Eleven neutrons in the 0j15/2 shell with pairing and a quadrupole force: bounds on the lowest I = 33/2 level

Eleven neutrons occupy one j = 15/2 orbit, a finite basis of 16 states. In MeV,
H = −3 n₀ − 0.86 n₂ − 0.56 n₄ − 0.17 n₆ + 0.22 n₈ + 0.48 n₁₀ + 0.43 n₁₂ − 0.14 n₁₄,
where n_J counts the pairs of angular momentum J = 0, 2, …, 14. The pair energies are those of a quadrupole–quadrupole attraction, rounded, with a further 2 MeV of attraction for J = 0. Bound E, the lowest of the seven levels with total spin I = 33/2.

Bounds are rounded outwards (lower ones down, upper ones up), and the certificate's collected terms down. Gaps and percentages come from the printed numbers.

⟨H⟩ depends only on the mean n_J ≥ 0, so minimizing it under any conditions that every state obeys bounds E from below. There are 11·10/2 = 55 pairs, so E ≥ 55·(−3) = −165. Written as a sum over pairs, I² fixes X = 6 n₂ + 20 n₄ + 42 n₆ + 72 n₈ + 110 n₁₀ + 156 n₁₂ + 210 n₁₄ at I(I + 1) + 11·9·j(j + 1) = 1155/4 + 25245/4 = 6600. These sum rules give −75.115, at n₀ = 165/7 and n₁₄ = 220/7.

The square of the rank-k multipole operator (k = 2, …, 15) can't be negative. Recoupled into pairs, it is G_k = 11 + 2 Σ R_k(J) n_J ≥ 0, with R_k(J) = −16{15/2 15/2 J; 15/2 15/2 k} (a 6j symbol). The five holes form pairs too. In a channel of w = 2J + 1 states, reordering the operators counts h_J = n_J + w(1 − 2·11/16) ≥ 0 of them, so n₀ ≥ 3/8, n₂ ≥ 15/8, n₄ ≥ 27/8, n₆ ≥ 39/8, n₈ ≥ 51/8, n₁₀ ≥ 63/8, n₁₂ ≥ 75/8 and n₁₄ ≥ 87/8. With v particles unpaired (the seniority), the quasi-spin Casimir gives n₀ = (11 − v)(7 − v)/32. The levels divide into 1 with v = 3 and 6 with v = 5, so n₀ ≤ 1.

Of these 23 inequalities the minimum violates 14. Each step imposes the violated one that raises the bound most. Only the closest runners-up are named, and bounds come from the unrounded minima.
1. G₁₅ ≈ 11 − 2 n₀ − 1.3725 n₂ − 0.5635 n₄ − 0.1342 n₆ − 0.0175 n₈ − 0.0011 n₁₀ − 3×10⁻⁵ n₁₂ − 2×10⁻⁷ n₁₄ is −36.1 there. Imposing G₁₅ ≥ 0 gives E ≥ −19.440, at n₀ ≈ 3.85, n₆ ≈ 24.66 and n₁₄ ≈ 26.50. In its place, G₃ (which was −54) would give −25.206, n₀ ≤ 1 would give −27.290 and G₅ (which was −64) would give −31.649.
2. G₄ = 11 + (529074 n₀ + 297882 n₂ − 57214 n₄ − 233478 n₆ − 82278 n₈ + 179010 n₁₀ + 85722 n₁₂ − 248430 n₁₄)/264537 is −28.0 there. Imposing G₄ ≥ 0 gives E ≥ −10.972, at n₀ ≈ 4.55, n₆ ≈ 14.02, n₁₀ ≈ 16.39 and n₁₄ ≈ 20.04. In its place, n₁₂ ≥ 75/8 would give −14.628, n₁₀ ≥ 63/8 would give −15.372 and n₀ ≤ 1 would give −16.297.
3. Imposing n₀ ≤ 1 gives E ≥ −7.126, at n₀ = 1, n₄ ≈ 15.77, n₆ ≈ 0.697, n₁₀ ≈ 16.26 and n₁₄ ≈ 21.27. In its place, n₂ ≥ 15/8 would give −8.819.
4. G₆ = 11 + (125970 n₀ + 21242 n₂ − 55590 n₄ + 4802 n₆ + 39882 n₈ − 36270 n₁₀ + 16354 n₁₂ − 38870 n₁₄)/62985 is −23.4 there. Imposing G₆ ≥ 0 gives E ≥ −4.699, at n₀ = 1, n₂ ≈ 0.501, n₄ ≈ 14.54, n₈ ≈ 6.81, n₁₂ ≈ 17.33 and n₁₄ ≈ 14.82. In its place, G₁₁ (which was −13) would give −5.889.
5. Imposing n₁₀ ≥ 63/8 gives E ≥ −4.535, at n₀ = 1, n₂ ≈ 3.44, n₄ ≈ 7.20, n₈ ≈ 12.07, n₁₀ = 63/8, n₁₂ ≈ 4.04 and n₁₄ ≈ 19.38. In its place, G₈ (which was −11) would give −4.539.
6. Imposing n₁₂ ≥ 75/8 gives E ≥ −4.333, at n₀ = 1, n₂ ≈ 3.88, n₄ ≈ 4.31, n₆ ≈ 8.94, n₈ ≈ 2.42, n₁₀ = 63/8, n₁₂ = 75/8 and n₁₄ ≈ 17.20. In its place, G₅ (which was −12) would give −4.359.
7. G₃ = 11 − (881790 n₀ + 642694 n₂ + 194470 n₄ − 236642 n₆ − 400722 n₈ − 164970 n₁₀ + 294294 n₁₂ + 248430 n₁₄)/440895 is −4.6 there. Imposing G₃ ≥ 0 gives E ≥ −2.256, at n₀ = 1, n₂ ≈ 4.61, n₆ ≈ 10.98, n₈ ≈ 4.79, n₁₀ = 63/8, n₁₂ = 75/8 and n₁₄ ≈ 16.37. In its place, n₈ ≥ 51/8 would give −3.403.
8. Imposing n₈ ≥ 51/8 gives E ≥ −2.134, at n₀ = 1, n₂ ≈ 2.50, n₄ ≈ 5.00, n₆ ≈ 6.59, n₈ = 51/8, n₁₀ = 63/8, n₁₂ = 75/8 and n₁₄ ≈ 16.29. In its place, G₇ (which was −4.4) would give −2.173.
Now all 23 hold, and G₁₅ and G₆ are no longer tight. For a certificate, subtract the conditions with rounded multipliers, collect terms, and give all 55 pairs the lowest coefficient:
H ≥ H − 0.1222 G₄ − 2.004 (1 − n₀) − 0.327 h₁₀ − 0.6179 h₁₂ − 0.4159 G₃ − 0.0771 h₈ − 0.002943 (X − 6600)
≥ 20.36015 − 0.40860 n₀ − 0.40901 n₂ − 0.40899 n₄ − 0.40898 n₆ − 0.40900 n₈ − 0.40904 n₁₀ − 0.40900 n₁₂ − 0.40893 n₁₄
≥ 20.36015 − 55·0.40904 ≥ −2.138. The unrounded certificate, which isn't printed, proves the stronger −2.134.
Leaving out one group at a time, the linear program falls to −3.507 without the odd-rank G_k, to −3.258 without seniority, to −2.506 without the hole pairs and to −2.186 without the even-rank G_k.

Trial states in this sector bound E from above. The one of seniority 3, with n_J ≈ 1.00, 2.01, 4.13, 5.79, 7.14, 9.26, 12.25, 13.42, gives E ≤ 1.376. One of greatest G₂, with n_J ≈ 0.51, 2.44, 4.68, 6.25, 6.90, 8.54, 11.10, 14.58, gives E ≤ 1.032. The best I = 33/2 vector in 37 determinants (20 ms), with n_J ≈ 0.78, 2.03, 4.75, 6.15, 6.94, 8.67, 11.35, 14.34, gives E ≤ 0.777. The best vector's excess of 2.915 MeV over −2.138 comes from the certificate's terms (multiplier times value in the unrounded state), led by 0.6179·1.97 for h₁₂ (42%), 0.4159·1.58 for G₃ (23%), 2.004·0.224 for (1 − n₀) (15%), 0.1222·2.31 for G₄ (10%) and 0.327·0.794 for h₁₀ (9%).

For O of the form a†a†a† (T1) or a†a†a (T2), the three-body terms of O†O + OO† ≥ 0 cancel, which leaves 40 matrix conditions on the n_J, of size ≤ 8. Step 8 violates twelve, above all T2 at rank 9/2. That one implies 12 n₀ + 18 n₂ + 17 n₄ + 8 n₆ + n₈ + 14 n₁₀ + 94 n₁₂ − 85 n₁₄ ≥ 0, where step 8 has −192, and this cut alone gives −1.256. With all 40, a minimum (uncertified) has n_J ≈ 1.00, 1.99, 5.16, 5.78, 7.05, 8.30, 10.73, 14.98.
conditions | E ≥ | gap | time
sum rules | −75.115 | 3882% | <1 ms
linear program | −2.134 | 149% | 3 ms
+ T1 | −2.134 | 149% | 30 ms
+ T2 | −0.526 | 67% | 90 ms
Gaps to the upper bound are shares of the 1.955 MeV of binding below 2.732, the mean energy of all states. So −0.526 ≤ E ≤ 0.777 MeV, with the lower bound from the T2 row, whose own certificate isn't printed.

Nearby spins have these numbers of levels, two lower bounds and upper bound.
I | levels | linear program | + T1, T2 | E ≤
25/2 | 11 | −2.478 | −1.154 | 0.750
27/2 | 11 | −2.407 | −1.013 | 0.962
29/2 | 9 | −2.322 | −0.861 | 0.837
31/2 | 9 | −2.231 | −0.699 | 0.921
33/2 | 7 | −2.134 | −0.526 | 0.777
35/2 | 7 | −2.031 | −0.342 | 0.930
37/2 | 5 | −0.631 | 1.100 | 2.027
39/2 | 5 | −1.699 | 0.067 | 1.064
A further trial vector, of unrestricted spin, puts the ground state at or below −2.042. Run on all 27 possible spins, listed or not, the linear program leaves 3/2 ≤ I ≤ 33/2 for it, the least bound among the rest being −2.031 at I = 35/2. Adding T1 and T2 proves that I = 15/2, the least bound among the rest being −1.973 at I = 3/2.